Inner projections for two electrons on a ring

Two spin-polarized electrons on a ring have H = ½(p₁² + p₂²) + V, with V = 0.8/r along the chord r, for unit radius. For a radius of 0.8 bohr the energy is E/0.64 hartree. E is the second level with total angular momentum 0.

Bounds are rounded outwards (lower ones down, upper ones up). Gaps come from the printed numbers.

Write the state as f(r) times the free state with momenta −1 and 1. On f, H = 1 + K + V, and means ⟨…⟩ have the weight r²(4 − r²)^(1/2) on [0, 2]. Here Krᵏ = ¼k(k + 4) rᵏ − k(k + 1) rᵏ⁻², so Kr = −2/r + (5/4)r and Kr² = −6 + 3r². Its levels are 0, 3, 8, 15, … ⟨Krᵏ⟩ = 0 and ⟨r⟩ = μ = (64/15)/π ≈ 1.358122 give ⟨r⁻¹⟩ = (5/8)μ, ⟨r²⟩ = 2, ⟨r³⟩ = (16/7)μ, ⟨r⁴⟩ = 5 and ⟨r⁵⟩ = (128/21)μ.

Schwarz's inequality gives V ≥ |g⟩⟨g|/⟨g²/V⟩ for any g. Choosing g = (K − ε)f makes this weaker repulsion solvable: it lifts as many of K's levels above ε as the quadratic form G = ⟨fg⟩ + ⟨g²/V⟩ has negative directions. Try f = 1 − (1/2)r², with Kf = 3 − (3/2)r² and 1/V = r/0.8:
⟨f²⟩ = ⟨1 − r² + (1/4)r⁴⟩ = 1 − 2 + 5/4 = 1/4
⟨rf²⟩ = ⟨r − r³ + (1/4)r⁵⟩ = μ − (16/7)μ + (32/21)μ = (5/21)μ.
So G ≈ 0.40420(ε − 3)² − 0.25000(ε − 3), negative from 3.000 to 3.619. Hence E − 1 ≥ 3.618.

At ε = 3.819, one of two levels must be lifted:
f = 1 + 0.652r − 0.917r²
g = −1.304/r + 1.683 − 1.674988r + 0.751023r²
⟨fg⟩ ≈ ⟨−1.304/r + 0.832792 + 0.618096r − 1.88438r² + 2.025631r³ − 0.6886881r⁴⟩ ≈ −0.358704
⟨g²/V⟩ ≈ ⟨2.12552/r − 5.48658 + 9.001072r − 9.495847r² + 6.66691r³ − 3.144886r⁴ + 0.7050444r⁵⟩ ≈ 0.358412.
G ≈ −0.000292 < 0, so E − 1 ≥ 3.819. Bazley's projection on 2, 3, 4, 8 and 16 of K's eigenfunctions gives 3.688, 3.773, 3.800, 3.8261 and 3.8327.

Building f from the first n of 1, r, r², …, with Rayleigh–Ritz in the same, encloses E − 1. Gaps are relative to V's shift of this level, about 0.835.
n | lower | upper | gap | time
3 | 3.819 | 3.837 | 2.2% | 10 ms
4 | 3.834968 | 3.835063 | 0.011% | 20 ms
6 | 3.835057875 | 3.835057907 | 3.8×10⁻⁶% | 20 ms
So 4.835057875 ≤ E ≤ 4.835057907.